Vibrational levels v = 0 to 6 of ²⁰⁹Bi³⁴S

The ²Π state of ²⁰⁹Bi³⁴S, not rotating and with electron spin ignored, is modelled in cm⁻¹ on the whole line by

H = −1.477 d²/dx² + V, V = 28640y² + 1400y³ − 1500y⁴ − 1400y⁵, y = 1 − e⁻ˣ < 1.

Here x = 1.6(r − 2.337) for a bond length r in Å, and the reduced mass 29.219 u gives the kinetic coefficient K = 1.477. V was fitted to CCSD(T)/def2-TZVPP energies from 2.11 to 2.61 Å (rms error 2 cm⁻¹ about its unrounded minimum) and made to keep a single well outside that range; the rounded numbers define H.

Enclose the eigenvalues E₀ < … < E₆. Could a single Morse curve have these 7 levels? All claims are about this model, not about experiment.

Bounds, including derived ones and any figure marked "at least", are rounded outwards (lower ones down, upper ones up). Unless stated otherwise, widths and differences come from the printed numbers.

A lower bound on E₆ from a trial function needs one on E₇ first. The Morse curve M = 27130y² lies under V, since V − M ≈ 1510y² + 1400y³ − 1500y⁴ − 1400y⁵ is never negative for y ≤ 1 (Sturm's theorem). Its levels, 400.3549(v + ½) − 1.477(v + ½)², are lower bounds by the min–max principle: E₀ ≥ 199.8, E₁ ≥ 597.2, E₂ ≥ 991.6, E₃ ≥ 1383.1, E₄ ≥ 1771.6, E₅ ≥ 2157.2, E₆ ≥ 2539.9 and E₇ ≥ 2919.5.

As trial functions take φ_v = exp(−(138.68 − v)x − 139e⁻ˣ) L_v^(277.36 − 2v)(278e⁻ˣ), with L a Laguerre polynomial. They are the eigenfunctions of a Morse curve close to 28537(y + 0.00129)², and their mean energies ε and variances σ² are rational. Kato's inequalities, ε − σ²/(β − ε) ≤ E_v ≤ ε + σ²/(ε − α) for E_(v−1) ≤ α < ε < β ≤ E_(v+1), pass each level's best bound so far to its neighbour. Going down, the first step is 2610.4816 − 55.200/(2919.5 − 2610.4816) for E₆. Going up from E₀ ≤ 205.293, the first step is 613.6282 + 28.41/408.3352 for E₁.

v | ε | σ² | lower | upper
0 | 205.2924 | 13.15 | 205.260 | 205.293
1 | 613.6282 | 28.41 | 613.558 | 613.698
2 | 1018.9854 | 28.59 | 1018.914 | 1019.056
3 | 1421.3565 | 23.67 | 1421.297 | 1421.416
4 | 1820.7342 | 22.03 | 1820.678 | 1820.790
5 | 2217.1115 | 30.65 | 2217.033 | 2217.189
6 | 2610.4816 | 55.200 | 2610.302 | 2610.622

Lehmann's method uses all functions at once: if (H − λ)(H − 2919.5) is negative on a j-dimensional space, at least j levels lie between λ and 2919.5, and as at most 7 lie below that, E_(7−j) > λ. Take exp(−(132.68 + k)x − 139e⁻ˣ) for k = 0, …, N − 1, which span φ₀ to φ₆ at N = 7. With Ritz values from above, the widths for some of the levels, in parts per million of the fundamental (408.4 cm⁻¹), are as follows. The first row is the table above, and the others are taken before rounding. Only the first row's time includes optimizing the exponents.

functions | E₀ | E₁ | E₃ | E₄ | E₅ | E₆ | time
one each | 81 | 340 | 290 | 270 | 380 | 780 | 600 ms
N = 7 | <0.001 | 0.0044 | 5.4 | 33 | 85 | 360 | 9 ms
N = 11 | <0.001 | <0.001 | <0.001 | <0.001 | 0.0025 | 0.50 | 10 ms
N = 15 | <0.001 | <0.001 | <0.001 | <0.001 | <0.001 | <0.001 | 20 ms

For v = 2 and 3, ε is provably below E_v (by up to 0.0073), so the mean alone would have been a false upper bound. The best of these enclosures for ²⁰⁹Bi³⁴S, rounded outwards, are:

v | E_v | E_v − 2E_(v−1) + E_(v−2)
0 | [205.26159, 205.26160] | –
1 | [613.62241, 613.62242] | –
2 | [1018.99176, 1018.99177] | [−2.99149, −2.99145]
3 | [1421.36382, 1421.36383] | [−2.99731, −2.99727]
4 | [1820.73286, 1820.73287] | [−3.00304, −3.00300]
5 | [2217.09318, 2217.09319] | [−3.00874, −3.00870]
6 | [2610.43912, 2610.43913] | [−3.01440, −3.01436]

A Morse spectrum has equal second differences, so these levels are not one. Extrapolating it from the lowest three gives 15E₂ − 24E₁ + 10E₀ for v = 6. That lies in [2610.55422, 2610.55471], and is too high by at least 0.11 cm⁻¹.

Gaps and ratios use the printed bounds unless stated. Intermediate decimals and uncertified values are each rounded from full precision.